Quantum Max Cut on the Grötzsch graph, with weights

On 11 qubits, hᵢⱼ = (1 − SWAPᵢⱼ)/2 projects on a singlet. Bound the top eigenvalue λ of Σ w hᵢⱼ over the 20 edges:
w = 2 on 1–7, 1–9, 2–6, 2–8, 3–7, 3–10, 4–6, 4–10, 5–8, 5–9, 6–11, 7–11, 8–11, 9–11, 10–11
w = 1 on 1–2, 1–4, 2–3, 3–5, 4–5

Bounds are rounded outwards (lower ones down, upper ones up). Percentages come from the printed bounds, and the share of λ that the matching achieves is rounded down.

Any state's score bounds λ from below. A maximum cut, {1…5,11} | {6…10}, misses 1–2, 1–4, 2–3, 3–5, 4–5, and scores 30/2 as a product state. Singlets on the matching 1–9, 2–6, 3–10, 5–8, 7–11 leave 1/4 on the other edges, and score 10 + 25/4 = 16.25.

From above, a star of d edges has Σh ≤ (d+1)/2, so the positive parts of 2⟨h⟩ − 1 form a fractional matching. Its dual, yᵢ + yⱼ ≥ w with y = 3/2 on {6…10} and 1/2 on {1…5,11}, gives λ ≤ (35 + 10.5)/2 = 22.75.

Squares of Hermitian operators are nonnegative, and expand by h² = h and {hᵢⱼ, hᵢₖ} = (hᵢⱼ + hᵢₖ − hⱼₖ)/2. Images are under the 10 symmetries generated by (2 4)(3 5)(7 9)(8 10) and (1 2)(3 4)(6 7)(8 9).
  (4 − (h₁,₂ + h₁,₄) − 2(h₁,₇ + h₁,₉))² = 16 − 4.5(h₁,₂ + h₁,₄) − 8(h₁,₇ + h₁,₉) − 0.5h₂,₄ − (h₂,₇ + h₂,₉ + h₄,₇ + h₄,₉) − 2h₇,₉, weight 3, 5 images
  (2 − (h₁,₇ + h₃,₇ + h₇,₁₁))² = 4 − 2(h₁,₇ + h₃,₇ + h₇,₁₁) − 0.5(h₁,₃ + h₁,₁₁ + h₃,₁₁), weight 15, 5 images
  (3 − (h₆,₁₁ + h₇,₁₁ + h₈,₁₁ + h₉,₁₁ + h₁₀,₁₁))² = 9 − 3(h₆,₁₁ + h₇,₁₁ + h₈,₁₁ + h₉,₁₁ + h₁₀,₁₁) − 0.5(h₆,₇ + h₆,₈ + h₆,₉ + h₆,₁₀ + h₇,₈ + h₇,₉ + h₇,₁₀ + h₈,₉ + h₈,₁₀ + h₉,₁₀), weight 8
The weighted sum is ≥ 0, with constant 5×3×16 + 5×15×4 + 8×9 = 612. Dropping non-edges, each coefficient of −h should reach 27w:
  1–2, 1–4, 2–3, 3–5, 4–5: 2×3×4.5 = 27
  10 edges like 1–7: 3×8 + 15×2 = 54
  6–11, 7–11, 8–11, 9–11, 10–11: 15×2 + 8×3 = 54
So λ ≤ 612/27 < 22.6667.

Diagonalization certifies 19.8263 ≤ λ ≤ 19.8264. Measured from the lower end, the stars are 15% off and these squares 14%. At level k of a hierarchy, a semidefinite program finds the best sum of squares of degree-k polynomials in Paulis or swaps:
  Pauli level 1 (9 moments): λ ≤ 28.4870, 44% off
  swap level 1 (123 moments): λ ≤ 20.7518, 4.7% off
  Pauli level 2 (123 moments, 0.1 s): λ ≤ 20.3710, 2.7% off
  swap level 1 plus products of two edges (629 moments, 2 s): λ ≤ 19.8282, 0.0096% off

Uncertified ⟨h⟩ at swap level 1 (in brackets, the top eigenstate), for one edge of each symmetry class: 0.38 (0.17) on 1–2, 0.67 (0.68) on 1–7, 0.55 (0.54) on 6–11. The relaxation puts 17.836 on the 55 pairs within {1…11}, where a total spin ≥ 1/2 allows (11 − 1)(11 + 3)/8 = 17.5. That constraint alone gives 20.5006, closing 27% of the gap.

Total spin 11/2 scores 0. For each lower total spin S, the top eigenvalue, and its bound from swap level 1 with ⟨hS²⟩ = S(S+1)⟨h⟩ imposed:
  S = 9/2, irrep [10,1], dimension 11 − 1 = 10: x/2 ≈ 6.732, where x² − 20x + 88 = 0; bound 6.733
  S = 7/2, irrep [9,2], dimension 55 − 11 = 44: 11.070; bound 11.799
  S = 5/2, irrep [8,3], dimension 165 − 55 = 110: 15.010; bound 15.957
  S = 3/2, irrep [7,4], dimension 330 − 165 = 165: 18.076; bound 18.874
  S = 1/2, irrep [6,5], dimension 462 − 330 = 132: 19.826; bound 20.500
Only S = 1/2 has a bound reaching λ.

By the printed squares alone, the matching achieves 16.25/22.6667 ≥ 71.6% of λ. With an integral matching the star formula would read (35 + 10)/2 = 22.5, which the squares miss but diagonalization confirms.